Bottom of the lowest band, from local energies, in a body-centred tetragonal lattice with space group I4/mmm

A particle in the infinite continuum has H = −∇² + V, where

V = 2.5 C₁ + 2 C₂
C₁ = cos x cos z + cos y cos z
C₂ = cos x cos y

The coordinates are the phases bᵢ·r of the conventional cell's reciprocal basis, so ∇² = ∂x² + ∂y² + 0.75∂z², with energies in units of ħ²b₁²/2m. Reciprocal vectors G = (h, j, l) have integer entries with h + j + l even, and |G|² = h² + j² + 0.75l². Bound the least energy E₀, which is measured from V's mean.

Bounds are rounded outwards (lower ones down, upper ones up). Percentages come from the printed numbers.

Term by term V ≥ −(2.5×2 + 2×1) = −7, and subdividing the cell proves V ≥ v = −3.01. To improve on E₀ ≥ −3.01, write H = (∇ + ∇S)†·(∇ + ∇S) + ε, with S real and periodic. Here ε = V + ∇²S − |∇S|² is the local energy of exp(−S). The first term is nonnegative and annihilates exp(−S), so min ε ≤ E₀ ≤ max ε (Barta).

Build S from C₁ and C₂. Each symmetrized wave C below has −∇²C = tC, so its coefficient in ∇Cᵢ·∇Cⱼ is that in CᵢCⱼ times (tᵢ + tⱼ − t)/2.

wave | t | size at most
C₁ | 1.75 | 2
C₂ | 2 | 1
C₃ = cos 2z | 3 | 1
C₄ = cos 2x + cos 2y | 4 | 2
C₅ = cos x cos y cos 2z | 5 | 1
C₆ = cos 2x cos y cos z + cos x cos 2y cos z | 5.75 | 2
C₇ = cos 2x cos 2z + cos 2y cos 2z | 7 | 2
C₈ = cos 2x cos 2y | 8 | 1

C₁² = 1/2 + C₂ + (1/2) C₃ + (1/4) C₄ + C₅ + (1/4) C₇, so |∇C₁|² = 7/8 + (3/4) C₂ + (1/8) C₃ − (1/16) C₄ − (3/4) C₅ − (7/16) C₇
C₁C₂ = (1/2) C₁ + (1/2) C₆, so ∇C₁·∇C₂ = (1/2) C₁ − (1/2) C₆
C₂² = 1/4 + (1/4) C₄ + (1/4) C₈, so |∇C₂|² = 1/2 − (1/2) C₈

For S = s₁C₁ + s₂C₂, ε has mean −0.875 s₁² − 0.5 s₂², and its terms include C₁ times 2.5 − 1.75 s₁ − s₁s₂ and C₂ times 2 − 2 s₂ − 0.75 s₁².

The coefficients 10/7 and 1 would make ∇²S cancel V. Tuned for a term-by-term estimate, S = 0.8 C₁ + 0.76 C₂ gives
ε = −0.8488 + 0.492 C₁ − 0.08 C₃ + 0.04 C₄ + 0.48 C₅ + 0.608 C₆ + 0.28 C₇ + 0.2888 C₈.
The waves add up to at most 3.689 in size, so E₀ ≥ −4.54, which is no better than v.

Tuned for the true minimum, S = 0.74 C₁ + 0.4 C₂ gives
ε = −0.55915 + 0.909 C₁ + 0.7893 C₂ − 0.06845 C₃ + 0.034225 C₄ + 0.4107 C₅ + 0.296 C₆ + 0.239575 C₇ + 0.08 C₈.
At (0, π/2, π), ε ≈ −1.32, and subdivision proves −1.35 ≤ ε ≤ 3.7 everywhere.

Since min ε is concave in S, it can be maximized numerically, and then proved by subdivision. The listed waves join S in order of their terms' sizes in the last ε above. The shortfall is measured from the upper end of −1.04190 ≤ E₀ ≤ −1.04189, which Ritz's method and a Schur complement give in 851 fully symmetric functions (the ground state is positive, so it has that symmetry).

waves in S | rounded coefficients of C₁, C₂ | E₀ ≥ | relative shortfall | time
C₁ and C₂ | 0.74, 0.41 | −1.35 | 30% | 0.2 s
+ C₆, C₇ | 0.85, 0.58 | −1.29 | 24% | 0.9 s
+ C₃, C₄, C₅, C₈ | 0.91, 0.47 | −1.119 | 7.4% | 0.5 s
+ 8 more from the previous row's ε | 0.96, 0.49 | −1.067 | 2.4% | 0.7 s
+ 16 more from the previous row's ε | 0.99, 0.51 | −1.0475 | 0.54% | 1.7 s

Second-order perturbation theory gives −2.5²×(1/2)/1.75 − 2²×(1/4)/2 ≈ −2.286, which is provably too low, by about 119% of |E₀|.

Scale V by λ, and compare the first row's bound and relative shortfall with those of the Schur complement on the 3 functions of least t, which lowers λV among the rest to a floor proved afresh for each λ. Barta's bounds use the unrounded coefficients.

λ | E₀ at most | floor of λV | rounded coefficients in S | Barta | Schur
0.25 | −0.1083 | −0.751 | 0.28, 0.17 | −0.167 (54%) | −0.1095 (1.1%)
1 | −1.04189 | −3.01 | 0.74, 0.41 | −1.35 (30%) | −1.46 (40%)
4 | −7.42 | −12.1 | 1.7, 0.83 | −8.02 (8.1%) | −13.07 (76%)
16 | −38.62 | −48.1 | 3.5, 1.6 | −39.29 (1.7%) | −62.2 (61%)

Barta's bound is the higher only at λ = 1, 4 and 16.